Positive operators on three qubits: is AB + BA ≥ 0?

X, Y, Z are Pauli matrices, and a string is a product of them. Show that A and B are nonnegative, and decide whether AB + BA ≥ 0, as it would be for numbers.
  (a) A = 6 + 3X₂ − Z₁X₃ − Y₁Y₃; B = 3 − Y₁Y₂ − 2Z₂X₃
  (b) A = 5 + 2X₂ − Z₁X₃ − Y₁Y₃; B = 2 − Y₁Y₂ − Z₂X₃
  (c) A = 10 − 4X₂ + 4Z₁X₃ − 2Y₁Y₃; B = 3 − Y₁Y₂ + Z₂X₃
  (d) A = 6 + 3X₂ − Z₁X₃ − Y₁Y₃; B = 5 + Y₁Y₂ − 4Z₂X₃

Bounds are rounded outwards (lower ones down, upper ones up).

(a) A sum Σ aP of mutually anticommuting strings squares to Σ a², so it is at least −√(Σ a²). Splitting the terms into such groups,
  3X₂ − Z₁X₃ − Y₁Y₃ ≥ −5 (term by term)
and A ≥ 1. Likewise
  −Y₁Y₂ − 2Z₂X₃ ≥ −√(1 + 4) = −√5
and B ≥ 3 − √5 ≥ 0.76. If A and B commuted, that would settle it. But AB − BA = −6iY₁Z₂ + 12iY₂X₃ − 2iX₁Y₂X₃ − 4iY₁Z₂Z₃.

Anticommuting pairs drop out of the symmetric product: AB + BA = 36 + 18X₂ + 4Z₁Z₂ − 6Z₁X₃ + 2Y₂Y₃ − 6Y₁Y₃ − 12Y₁Y₂ − 24Z₂X₃. The question is whether M = AB + BA = 36 + 2H is nonnegative, where H = 9X₂ + 2Z₁Z₂ − 3Z₁X₃ + Y₂Y₃ − 3Y₁Y₃ − 6Y₁Y₂ − 12Z₂X₃.

Take the state (unnormalized, with Z = 1 on ↑):
  4|↑↑↑⟩ + 3|↑↑↓⟩ − |↑↓↑⟩ − 2|↑↓↓⟩ + |↓↑↑⟩ − 2|↓↑↓⟩ − 4|↓↓↑⟩ + 3|↓↓↓⟩ on sites 1, 2 and 3, with ⟨X₂⟩ = −2/3, ⟨Y₁Y₂⟩ = ⟨Y₂Y₃⟩ = 1/3, ⟨Y₁Y₃⟩ = 11/15, ⟨Z₁Z₂⟩ = ⟨Z₂X₃⟩ = 2/3, ⟨Z₁X₃⟩ = 14/15
This gives ⟨H⟩ = 9·(−2/3) + 2·(2/3) − 3·(14/15) + 1/3 − 3·(11/15) − 6·(1/3) − 12·(2/3) = −58/3 ≤ −19.3333. Then ⟨M⟩ = 36 + 2·(−58/3) = −8/3 ≤ −2.6666, so the inequality is false. M's least eigenvalue (uncertified) is about −2.802.

(b) Grouping the terms,
  2X₂ − Z₁X₃ − Y₁Y₃ ≥ −4 (term by term)
and A ≥ 1. Likewise
  −Y₁Y₂ − Z₂X₃ ≥ −√(1 + 1) = −√2
and B ≥ 2 − √2 ≥ 0.58. But AB − BA = −4iY₁Z₂ + 4iY₂X₃ − 2iX₁Y₂X₃ − 2iY₁Z₂Z₃.

Now AB + BA = 20 + 8X₂ + 2Z₁Z₂ − 4Z₁X₃ + 2Y₂Y₃ − 4Y₁Y₃ − 10Y₁Y₂ − 10Z₂X₃. The question is whether M = AB + BA = 20 + 2H is nonnegative, where H = 4X₂ + Z₁Z₂ − 2Z₁X₃ + Y₂Y₃ − 2Y₁Y₃ − 5Y₁Y₂ − 5Z₂X₃.

Take the state:
  3|↑↑↑⟩ + 2|↑↑↓⟩ − |↑↓↑⟩ − 2|↑↓↓⟩ + |↓↑↑⟩ − 2|↓↑↓⟩ − 3|↓↓↑⟩ + 2|↓↓↓⟩ on sites 1, 2 and 3, with ⟨X₂⟩ = −7/9, ⟨Y₁Y₂⟩ = ⟨Z₁Z₂⟩ = ⟨Y₂Y₃⟩ = ⟨Z₂X₃⟩ = 4/9, ⟨Y₁Y₃⟩ = ⟨Z₁X₃⟩ = 8/9
This gives ⟨H⟩ = 4·(−7/9) + 4/9 − 2·(8/9) + 4/9 − 2·(8/9) − 5·(4/9) − 5·(4/9) = −92/9 ≤ −10.2222. Then ⟨M⟩ = 20 + 2·(−92/9) = −4/9 ≤ −0.4444, so the inequality is false. M's least eigenvalue is about −0.492.

(c) Grouping the terms,
  −4X₂ + 4Z₁X₃ − 2Y₁Y₃ ≥ −10 (term by term)
and A ≥ 0. Likewise
  −Y₁Y₂ + Z₂X₃ ≥ −√(1 + 1) = −√2
and B ≥ 3 − √2 ≥ 1.58. But AB − BA = 8iY₁Z₂ + 8iY₂X₃ + 8iX₁Y₂X₃ + 4iY₁Z₂Z₃.

Now AB + BA = 60 − 24X₂ + 8Z₁Z₂ + 24Z₁X₃ + 4Y₂Y₃ − 12Y₁Y₃ − 20Y₁Y₂ + 20Z₂X₃. The question is whether M = AB + BA = 60 + 4H is nonnegative, where H = −6X₂ + 2Z₁Z₂ + 6Z₁X₃ + Y₂Y₃ − 3Y₁Y₃ − 5Y₁Y₂ + 5Z₂X₃.

Take the state:
  4|↑↑↑⟩ − 3|↑↑↓⟩ + 2|↑↓↑⟩ − 3|↑↓↓⟩ − 2|↓↑↑⟩ − 3|↓↑↓⟩ − 4|↓↓↑⟩ − 3|↓↓↓⟩ on sites 1, 2 and 3, with ⟨X₂⟩ = 17/19, ⟨Y₁Y₂⟩ = ⟨Z₁Z₂⟩ = ⟨Y₂Y₃⟩ = 6/19, ⟨Y₁Y₃⟩ = 18/19, ⟨Z₁X₃⟩ = −18/19, ⟨Z₂X₃⟩ = −6/19
This gives ⟨H⟩ = −6·(17/19) + 2·(6/19) + 6·(−18/19) + 6/19 − 3·(18/19) − 5·(6/19) + 5·(−6/19) = −306/19 ≤ −16.1052. Then ⟨M⟩ = 60 + 4·(−306/19) = −84/19 ≤ −4.4210, so the inequality is false. M's least eigenvalue is about −4.440.

(d) Grouping the terms,
  3X₂ − Z₁X₃ − Y₁Y₃ ≥ −5 (term by term)
and A ≥ 1. Likewise
  Y₁Y₂ − 4Z₂X₃ ≥ −√(1 + 16) = −√17
and B ≥ 5 − √17 ≥ 0.87. But AB − BA = 6iY₁Z₂ + 24iY₂X₃ + 2iX₁Y₂X₃ − 8iY₁Z₂Z₃.

Now AB + BA = 60 + 30X₂ + 8Z₁Z₂ − 10Z₁X₃ − 2Y₂Y₃ − 10Y₁Y₃ + 12Y₁Y₂ − 48Z₂X₃. The question is whether M = AB + BA = 60 + 2H is nonnegative, where H = 15X₂ + 4Z₁Z₂ − 5Z₁X₃ − Y₂Y₃ − 5Y₁Y₃ + 6Y₁Y₂ − 24Z₂X₃.

Take the state:
  6|↑↑↑⟩ + 7|↑↑↓⟩ − 3|↑↓↑⟩ − 2|↑↓↓⟩ + 3|↓↑↑⟩ − 2|↓↑↓⟩ − 6|↓↓↑⟩ + 7|↓↓↓⟩ on sites 1, 2 and 3, with ⟨X₂⟩ = −32/49, ⟨Y₁Y₂⟩ = ⟨Y₂Y₃⟩ = −9/49, ⟨Y₁Y₃⟩ = 33/49, ⟨Z₁Z₂⟩ = ⟨Z₂X₃⟩ = 36/49, ⟨Z₁X₃⟩ = 48/49
This gives ⟨H⟩ = 15·(−32/49) + 4·(36/49) − 5·(48/49) + 9/49 − 5·(33/49) + 6·(−9/49) − 24·(36/49) = −1650/49 ≤ −33.6734. Then ⟨M⟩ = 60 + 2·(−1650/49) = −360/49 ≤ −7.3469, so the inequality is false. M's least eigenvalue is about −7.446.